The minimal polynomial of the XY model on a triangle

Each site has a spin ½ with Pauli matrices X, Y, Z, and a string is a product of these. Without writing a matrix, find the lowest eigenvalue E₀ of
  (a) H = −2X₁X₂ − 2X₁X₃ − 2X₂X₃ − Y₁Y₂ − Y₁Y₃ − Y₂Y₃
  (b) H = 2X₁X₂ + 3X₁X₃ + 3X₂X₃ + Y₁Y₂ + Y₁Y₃ + 2Y₂Y₃

Bounds are rounded outwards (lower ones down, upper ones up). Percentages come from the rounded numbers as printed, and are rounded up.

(a) In H², only commuting pairs leave cross terms:
  2(−2X₁X₂)(−2X₁X₃) = 8X₂X₃
  2(−2X₁X₂)(−2X₂X₃) = 8X₁X₃
  2(−2X₁X₂)(−Y₁Y₂) = −4Z₁Z₂
  2(−2X₁X₃)(−2X₂X₃) = 8X₁X₂
  2(−2X₁X₃)(−Y₁Y₃) = −4Z₁Z₃
  2(−2X₂X₃)(−Y₂Y₃) = −4Z₂Z₃
  2(−Y₁Y₂)(−Y₁Y₃) = 2Y₂Y₃
  2(−Y₁Y₂)(−Y₂Y₃) = 2Y₁Y₃
  2(−Y₁Y₃)(−Y₂Y₃) = 2Y₁Y₂
Multiplying on,
  H² = 15 + 8X₂X₃ + 8X₁X₃ − 4Z₁Z₂ + 8X₁X₂ − 4Z₁Z₃ − 4Z₂Z₃ + 2Y₂Y₃ + 2Y₁Y₃ + 2Y₁Y₂
  H³ = −54 − 66X₁X₂ − 66X₁X₃ − 66X₂X₃ − 27Y₁Y₂ − 27Y₁Y₃ − 27Y₂Y₃ + 12Z₂Z₃ + 12Z₁Z₃ + 12Z₁Z₂

Try H³ = a + bH + cH². Three of the coefficients require
  Z₁Z₂: −4c = 12
  constant: a + 15c = −54
  X₁X₂: −2b + 8c = −66
The only solution is a = −9, b = 21, c = −3, and it fits every string. No lower degree works, so the eigenvalues are exactly the roots of x³ + 3x² − 21x + 9 = (x − 3)(x² + 6x − 3). The lowest root is −3 − 2√3 ≈ −6.4641.

Dividing out that root leaves q(x) = x² − 2√3 x − 9 + 6√3, with q(E₀) = 24 + 24√3, and the projector on the lowest level is
  q(H)/q(E₀) = (1/4)[1 + (1/3 + √3/3)X₁X₂ + (1/3 + √3/3)X₁X₃ + (1/3 + √3/3)X₂X₃ + (1/3)Y₁Y₂ + (1/3)Y₁Y₃ + (1/3)Y₂Y₃ + (1/3 − √3/3)Z₁Z₂ + (1/3 − √3/3)Z₁Z₃ + (1/3 − √3/3)Z₂Z₃].
Its trace is 8·(1/4) = 2, the number of ground states, and each coefficient in the bracket is that string's mean over them. As a check, ⟨H⟩ = −2·(1/3 + √3/3) − 2·(1/3 + √3/3) − 2·(1/3 + √3/3) − 1/3 − 1/3 − 1/3 = −3 − 2√3.

(b) The cross terms are
  2(2X₁X₂)(3X₁X₃) = 12X₂X₃
  2(2X₁X₂)(3X₂X₃) = 12X₁X₃
  2(2X₁X₂)(Y₁Y₂) = −4Z₁Z₂
  2(3X₁X₃)(3X₂X₃) = 18X₁X₂
  2(3X₁X₃)(Y₁Y₃) = −6Z₁Z₃
  2(3X₂X₃)(2Y₂Y₃) = −12Z₂Z₃
  2(Y₁Y₂)(Y₁Y₃) = 2Y₂Y₃
  2(Y₁Y₂)(2Y₂Y₃) = 4Y₁Y₃
  2(Y₁Y₃)(2Y₂Y₃) = 4Y₁Y₂
Multiplying on,
  H² = 28 + 12X₂X₃ + 12X₁X₃ − 4Z₁Z₂ + 18X₁X₂ − 6Z₁Z₃ − 12Z₂Z₃ + 2Y₂Y₃ + 4Y₁Y₃ + 4Y₁Y₂
  H³ = 120 + 132X₁X₂ + 168X₁X₃ + 186X₂X₃ + 46Y₁Y₂ + 56Y₁Y₃ + 100Y₂Y₃ − 30Z₂Z₃ − 24Z₁Z₃ − 26Z₁Z₂
  H⁴ = 1628 + 1152X₂X₃ + 1152X₁X₃ − 224Z₁Z₂ + 1328X₁X₂ − 336Z₁Z₃ − 672Z₂Z₃ + 432Y₂Y₃ + 384Y₁Y₃ + 384Y₁Y₂

Try H⁴ = a + bH + cH² + dH³. Four of the coefficients require
  Z₁Z₂: −4c − 26d = −224
  Z₁Z₃: −6c − 24d = −336
  constant: a + 28c + 120d = 1628
  X₁X₂: 2b + 18c + 132d = 1328
The only solution is a = 60, b = 160, c = 56, d = 0, which fits every string and gives x⁴ − 56x² − 160x − 60. At x = −5.28 − u, it is u⁴ + 21.12u³ + 111.2704u² + 157.43…u + 0.814…, which has no zero for u ≥ 0, and at x = −5.27 it has the other sign, about −0.75. So the lowest root lies between −5.28 and −5.27.

For comparison, take the state (unnormalized, with Z = 1 on ↑):
  6|↑↑↓⟩ − 5|↑↓↑⟩ − 2|↓↑↑⟩ − |↓↑↓⟩ + |↓↓↑⟩ + |↓↓↓⟩ on sites 1, 2 and 3, with ⟨X₁X₂⟩ = 8/17, ⟨X₁X₃⟩ = −1/2, ⟨Y₁Y₂⟩ = 2/17, ⟨Y₁Y₃⟩ = −7/34, ⟨X₂X₃⟩ = −33/34, ⟨Y₂Y₃⟩ = −29/34
This gives ⟨H⟩ = 2·(8/17) + 3·(−1/2) + 3·(−33/34) + 2/17 − 7/34 + 2·(−29/34) = −179/34 ≤ −5.2647. So −5.28 ≤ E₀ ≤ −5.27, and that state misses at most 0.29% of E₀.